Blume–Capel model on the kagome lattice, with J₁, J₃, h and D

The infinite kagome lattice consists of the integer points (x, y) with x and y not both even, with metric R² = x² + xy + y². Each site has a spin S = 0 or ±1, and H = Σ J SᵢSⱼ + Σ D Sᵢ² − Σ h Sᵢ, counting each pair once, with couplings labelled by symmetry class.

class | R² | example | pairs per site
1 | 1 | (1,0) to (0,1) | 2
3 | 4 | (0,1) to (2,1), a site at its midpoint | 2

Bound the ground-state energy per site, E₀, for (J₁, J₃, h, D) = (3, 1, 16, 1), (2, 1, 4, 3), (20, −4, 75, 19), (3, 3, 1, −1), (3, 1, 1, 3), (8, −1, 1, 4) and (−3, 3, 6, 5).

With spatial averages M = ⟨S⟩, Q = ⟨S²⟩ and C = ⟨SᵢSⱼ⟩, the energy per site is E = 2J₁C₁ + 2J₃C₃ − hM + DQ. An inequality that holds in every state of a small cluster can be averaged over all the cluster's symmetry images. That makes it a linear constraint on these moments in any configuration, periodic or not. Below, a, b, c, … are the values on a cluster's sites, in order, and brackets give the classes of their pairs. Each step adds a constraint that the last optimum violates, and minimizes E again. The steps were picked from a wider search, with the final certificate known.

For (3, 1, 16, 1), E = −16M + Q + 6C₁ + 2C₃. Term by term, E ≥ −24 at the moments (M, Q, C₁, C₃) = (1, 0, −1, −1).
On the site a (1,0), the integer N = a has ⟨N⟩ = M and ⟨N²⟩ = Q, so N(N−1) ≥ 0 gives L₁ = −M + Q ≥ 0. It was −1 at the last optimum; now linear programming gives E ≥ −23 at (1, 1, −1, −1).
On (1,0), (0,1) [in class 1], (a+b−1)(a+b−2) ≥ 0 gives L₂ = 1 − 3M + Q + C₁ ≥ 0. It was −2; now E ≥ −37/3 at (1/3, 1, −1, −1).
On the sites of L₂, (a+b)(a+b−1) ≥ 0 gives L₃ = −M + Q + C₁ ≥ 0. It was −1/3; now E ≥ −12 at (1/2, 1, −1/2, −1).
On (0,1), (2,1) [in class 3], (a+b−1)(a+b−2) ≥ 0 gives L₄ = 1 − 3M + Q + C₃ ≥ 0. It was −1/2; now E ≥ −11 at (1/2, 1, −1/2, −1/2).
On the sites of L₂, −a − b + ab ≥ −1 in all 3² states, so L₅ = 1 − 2M + C₁ ≥ 0. It was −1/2; now E ≥ −25/3 at (1/3, 1, −1/3, −1).
On the sites of L₄, −a − b + ab ≥ −1 in all 3² states, so L₆ = 1 − 2M + C₃ ≥ 0. It was −2/3; now E ≥ −15/2 at (1/2, 1/2, 0, 0).
On the straight row a (0,1), b (1,1), c (2,1) [ab, bc in class 1; ac in 3], (a+b+c−1)(a+b+c−2) ≥ 0 gives L₇ = 2 − 9M + 3Q + 4C₁ + 2C₃ ≥ 0. It was −1; now E ≥ −22/3 at (2/3, 2/3, 1/3, 1/3).
The certificate is E + 22/3 = (1/2)L₁ + (16/3)L₅ + (5/3)L₆ + (1/6)L₇, in which no term is negative. From above, a search of periodic cells suggests S = 0 where x − y ≡ 0 mod 3; otherwise S = +1 (9-site √3×√3 cell). Per cell SᵢSⱼ sums to 6 over 18 and 6 over 18 pairs, which matches the optimum, so E₀ = −22/3.
Relative to the ordering energy (a uniformly random configuration’s energy minus this one’s), 2/3 + 22/3 = 8, the gap went 208%, 196%, 63%, 58%, 46%, 13%, 2.1%, 0, and dropping one constraint reopens it to 17% (L₅), 5.8% (L₆) or 2.1% (L₇). Dropping just L₁ costs nothing. For general couplings the multipliers are (h + D − 4J₁ − 4J₃)/2 on L₁, (2h − 2J₁ − 8J₃ − 2D)/3 on L₅, (2J₃ + h − 4J₁ − D)/3 on L₆ and (4J₁ + 4J₃ − h + D)/6 on L₇. Varying h alone, the proof holds for 15 ≤ h ≤ 17. Below 15 the structure is beaten by S = −1 where x − y ≡ 0 mod 3; otherwise S = +1 (9-site √3×√3 cell), with moments (1/3, 1, −1/3, −1/3). Above 17 it is beaten by S = +1 everywhere, with moments (1, 1, 1, 1).

For (2, 1, 4, 3), E = −4M + 3Q + 4C₁ + 2C₃. With L₁ to L₇, E ≥ −17/6 at (−1/6, 5/6, −1, −1).
On the sites of L₇, (a+b+c)(a+b+c−1) ≥ 0 gives L₈ = −3M + 3Q + 4C₁ + 2C₃ ≥ 0. It was −3; now E ≥ −1/3 at (1/3, 1/3, 0, 0).
The certificate is E + 1/3 = (1/6)L₇ + (5/6)L₈. Take S = −1 where x − y ≡ 0 mod 3; otherwise S = +1 (9-site √3×√3 cell). Per cell SᵢSⱼ sums to −6 over 18 and −6 over 18 pairs, and the moments are (1/3, 1, −1/3, −1/3), so E₀ = −1/3.
Relative to the ordering energy, 2 + 1/3 = 7/3, the gap went 107%, 0, and dropping one constraint reopens it to 7.1% (L₇) or 107% (L₈). The simpler choice of S = 0 everywhere has moments (0, 0, 0, 0), so the certificate's nonzero term is L₇ = 2, and it lies (1/6)·2 = 1/3 above the lower bound.

For (20, −4, 75, 19), E = −75M + 19Q + 40C₁ − 8C₃. With L₁ to L₈, E ≥ −36 at (1/2, 1/2, 0, 1).
On the sites of L₄, (a−b)(a−b−1) ≥ 0 gives L₉ = Q − C₃ ≥ 0. It was −1/2; now E ≥ −32 at (1/2, 1/2, 0, 1/2).
On (1,0), (0,1), (1,1) [all pairs in class 1], (a+b+c−1)(a+b+c−2) ≥ 0 gives L₁₀ = 2 − 9M + 3Q + 6C₁ ≥ 0. It was −1; now E ≥ −88/3 at (2/3, 2/3, 1/3, 2/3).
The certificate is E + 88/3 = 3L₁ + 24L₅ + 8L₉ + (8/3)L₁₀. Take S = 0 where x ≡ 0 mod 2; otherwise S = +1 (3-site cell). Per cell SᵢSⱼ sums to 2 over 6 and 4 over 6 pairs, which matches the optimum, so E₀ = −88/3.
Relative to the ordering energy, 38/3 + 88/3 = 42, the gap went 16%, 6.3%, 0, and dropping one constraint reopens it to 11% (L₅), 6.3% (L₉) or 6.3% (L₁₀). Dropping just L₁ costs nothing. As Q = 2/3 + (1/2)L₁ − L₅ + (1/6)L₁₀, any configuration within ε of E₀ has 2/3 − (1/24)ε ≤ Q ≤ 2/3 + (1/6)ε.

For (3, 3, 1, −1), E = −M − Q + 6C₁ + 6C₃. With L₁ to L₁₀, E ≥ −12 at (−1, 1, −1, −1).
On the sites of L₇, (2a+b+2c)(2a+b+2c+1) ≥ 0 gives L₁₁ = 5M + 9Q + 8C₁ + 8C₃ ≥ 0. It was −12; now E ≥ −8 at (1/19, 1, −5/19, −17/19).
On the sites of L₇, (2a+b+2c)(2a+b+2c−1) ≥ 0 gives L₁₂ = −5M + 9Q + 8C₁ + 8C₃ ≥ 0. It was −10/19; now E ≥ −31/4 at (0, 1, −3/8, −3/4).
On the sites of L₇, ab + ac + bc ≥ −1 in all 3³ states, so L₁₃ = 1 + 2C₁ + C₃ ≥ 0. It was −1/2; now E ≥ −7 at (0, 1, 0, −1).
The certificate is E + 7 = (1/2)L₆ + 3L₁₃ + (1 − Q) + (5/2)(1 + C₃). Take S = −1 at (1,0), (3,0), (0,1), (1,1), (0,3), (3,3); otherwise S = +1, with periods (4,0), (0,4) (12-site 2×2 cell). Per cell SᵢSⱼ sums to 0 over 24 and −24 over 24 pairs, which matches the optimum, so E₀ = −7.
Relative to the ordering energy, −2/3 + 7 = 19/3, the gap went 79%, 16%, 12%, 0, and dropping one constraint reopens it to 3.2% (L₆) or 12% (L₁₃). For general couplings the multipliers are h/2 on L₆, J₁ on L₁₃, −D on (1 − Q) and (4J₃ − 2J₁ − h)/2 on (1 + C₃). Varying J₃ alone, the proof holds for J₃ ≥ 7/4. Below 7/4 the structure is beaten by S = −1 where x − y ≡ 0 mod 3; otherwise S = +1 (9-site √3×√3 cell), with moments (1/3, 1, −1/3, −1/3).

For (3, 1, 1, 3), E = −M + 3Q + 6C₁ + 2C₃. With L₁ to L₁₃, E ≥ −58/31 at (−9/31, 13/31, −22/31, 13/31).
On the sites of L₂, (a+b)(a+b+1) ≥ 0 gives L₁₄ = M + Q + C₁ ≥ 0. It was −18/31; now E ≥ −4/3 at (0, 2/3, −2/3, 1/3).
On the sites of L₁₀, (a+b+c)(a+b+c+1) ≥ 0 gives L₁₅ = M + Q + 2C₁ ≥ 0. It was −2/3; now E ≥ −2/3 at (1/6, 5/6, −1/2, 0).
The certificate is E + 2/3 = (2/3)L₈ + (2/3)L₁₃ + L₁₅. Take S = −1 where x − y ≡ 0 mod 3; S = +1 for 1; otherwise S = 0 (9-site √3×√3 cell). Per cell SᵢSⱼ sums to −6 over 18 and −6 over 18 pairs, and the moments are (0, 2/3, −1/3, −1/3), so E₀ = −2/3.
Relative to the ordering energy, 2 + 2/3 = 8/3, the gap went 45%, 25%, 0, and dropping one constraint reopens it to 15% (L₈), 14% (L₁₃) or 25% (L₁₅). The simpler choice of S = 0 everywhere has moments (0, 0, 0, 0), so the certificate's nonzero term is L₁₃ = 1, and it lies (2/3)·1 = 2/3 above the lower bound.

For (8, −1, 1, 4), E = −M + 4Q + 16C₁ − 2C₃. With L₁ to L₁₅, E ≥ −15/2 at (1/6, 1, −7/12, 1).
On the sites of L₁₀, (a+b+c)(a+b+c−1) ≥ 0 gives L₁₆ = −M + Q + 2C₁ ≥ 0. It was −1/3; now E ≥ −6 at (0, 1, −1/2, 1).
On the sites of L₁₀, ab + ac + bc ≥ −1 in all 3³ states, so L₁₇ = 1 + 3C₁ ≥ 0. It was −1/2; now E ≥ −4 at (0, 2/3, −1/3, 2/3).
The certificate is E + 4 = 2L₉ + (1/2)L₁₅ + (3/2)L₁₆ + 4L₁₇. Take S = −1 at (1,0); S = +1 at (1,1); otherwise S = 0, with periods (2,0), (0,2) (3-site cell). Per cell SᵢSⱼ sums to −2 over 6 and 4 over 6 pairs, which matches the optimum, so E₀ = −4.
Relative to the ordering energy, 8/3 + 4 = 20/3, the gap went 53%, 30%, 0, and dropping one constraint reopens it to 10% (L₉), 2.5% (L₁₅), 7.5% (L₁₆) or 30% (L₁₇). As Q = 2/3 + (1/2)L₁₅ + (1/2)L₁₆ − (2/3)L₁₇, any configuration within ε of E₀ has 2/3 − (1/6)ε ≤ Q ≤ 2/3 + ε.

For (−3, 3, 6, 5), E = −6M + 5Q − 6C₁ + 6C₃. With L₁ to L₁₇, E ≥ −12 at (0, 0, 1, −1).
On the sites of L₄, (a+b)(a+b−1) ≥ 0 gives L₁₈ = −M + Q + C₃ ≥ 0. It was −1; now E ≥ −7 at (0, 1, 1, −1).
On the sites of L₇, (a−b+c)(a−b+c−1) ≥ 0 gives L₁₉ = −M + 3Q − 4C₁ + 2C₃ ≥ 0. It was −3; now E ≥ −5/2 at (0, 1, 1/4, −1).
On the sites of L₇, (2a−b+2c)(2a−b+2c−1) ≥ 0 gives L₂₀ = −3M + 9Q − 8C₁ + 8C₃ ≥ 0. It was −1; now E ≥ −16/7 at (1/7, 1, 5/14, −5/7).
On the straight row a (−1,1), b (0,1), c (1,1), d (2,1), e (3,1), add these lines, whose means follow the arrows:
  −2(a + e) − 3c → −7M
  2c² + a² + b² + d² + e² → 6Q
  −2(ab + de) − 3(bc + cd) → −10C₁
  3(ac + ce) + 2bd → 8C₃
Over 3⁵ states the least sum is −3, so L₂₁ = 3 − 7M + 6Q − 10C₁ + 8C₃ ≥ 0. It was −9/7; now E ≥ −2 at (1/2, 1/2, 1/4, 0).
The certificate is E + 2 = (2/5)L₁ + (1/5)L₆ + L₁₈ + (3/5)L₂₁. Take S = +1 at (1,0), (3,0), (0,1), (3,1), (0,3), (1,3); otherwise S = 0, with periods (4,0), (0,4) (12-site 2×2 cell). Per cell SᵢSⱼ sums to 6 over 24 and 0 over 24 pairs, which matches the optimum, so E₀ = −2.
Relative to the ordering energy, 10/3 + 2 = 16/3, the gap went 188%, 94%, 9.4%, 5.4%, 0, and dropping one constraint reopens it to 2.6% (L₁₈) or 5.4% (L₂₁). Dropping just L₁ or L₆ costs nothing. For general couplings the multipliers are (5h + 5D − 3J₁ − 20J₃)/10 on L₁, (J₁ + 5h − 5D)/10 on L₆, (3J₁ + 4J₃ − h + D)/2 on L₁₈ and −J₁/5 on L₂₁. Varying h alone, the proof holds for 28/5 ≤ h ≤ 8. Above 8 the structure is beaten by S = +1 everywhere, with moments (1, 1, 1, 1).

The searches whose results were kept took 0.3 s.